Barta's bound for the XY model on a singly bridged pair of triangles

For 6 spins 1/2, H = Σ (−SᵢˣSⱼˣ − SᵢʸSⱼʸ) over 7 bonds: 1–2, 1–3, 2–3, 3–4, 4–5, 4–6, 5–6. Bound the lowest energy E with total Sᶻ = 0, and the step from E to the lowest energy with Sᶻ = 1.

Bounds are rounded outwards (lower ones down, upper ones up) unless marked “about”, and the stars' minima are rounded down. Errors and the step's range come from the printed bounds.

Every exchange element is −1/2, though the graph has odd loops, so E ≥ min Hψ/ψ for any ψ > 0 on the 20 configurations with 3 spins down. If a counts antiparallel bonds, ψ = 1 has Hψ/ψ = −0.5a. As a is at most 5 and averages 7×2×3×3/(6×5) = 21/5, −2.5 ≤ E ≤ −2.100.

Take ψ = tᵃ with t = 1.22. Exchanging an antiparallel bond's spins adds −½t^(the change in a) to the diagonal energy. The worst configuration at each a:
a | configurations | down spins of the worst | Hψ/ψ
5 | 10 | {1,3,5} | −½(3 + 2t⁻¹) ≥ −2.320
4 | 8 | {1,3,4} | −½(3t + 1) ≥ −2.330
1 | 2 | {1,2,3} | −½(t⁴) ≥ −1.108
So E ≥ −2.330. Raising t worsens the row a = 4, and lowering it a = 5. Numerically, those values of a hold 34% and 65% of the true state's weight.

For comparison, a star of d bonds with Sᶻ = m has its lowest level at −Δ/4 − ½√((d+1)²/4 + (Δ² − 1)m²) if |m| ≤ (d − 1)/2, where Δ = 0 is the zz coupling. Its polarized states, at Δd/4, lie higher. H is half the sum of the stars of 2 and 3 bonds around every site, with the minima −½√(1.5² − 1×0.5²) and −4/4, so E ≥ ½(−4×0.708 − 2×1) = −2.416.

The eigenvector certifies −2.267154 ≤ E ≤ −2.267153. Barta's and Rayleigh's bounds, each optimized, with parameters counted after symmetry and errors relative to that upper end:
  tᵃ (1 parameter): −2.323 (2.5%) and −2.238 (1.3%)
  a factor per bond (3 parameters): −2.267154 (<0.001%) and −2.267153 (<0.001%)
  + pairs at distance 2 (3 parameters): −2.267154 (<0.001%) and −2.267153 (<0.001%)
  + all pairs (3 parameters): −2.267154 (<0.001%) and −2.267153 (<0.001%)
Rayleigh's best t is about 1.287, and at its unrounded value Barta's bound is about −2.4.

With 2 spins down, such functions give [−2.085951, −2.08595]. So by them alone the step lies between −2.085951 + 2.267153 = 0.181202 and −2.08595 + 2.267154 = 0.181204. That sector's eigenvector certifies [−2.085951, −2.085950], and the two eigenvectors put the difference in [0.181202, 0.181204].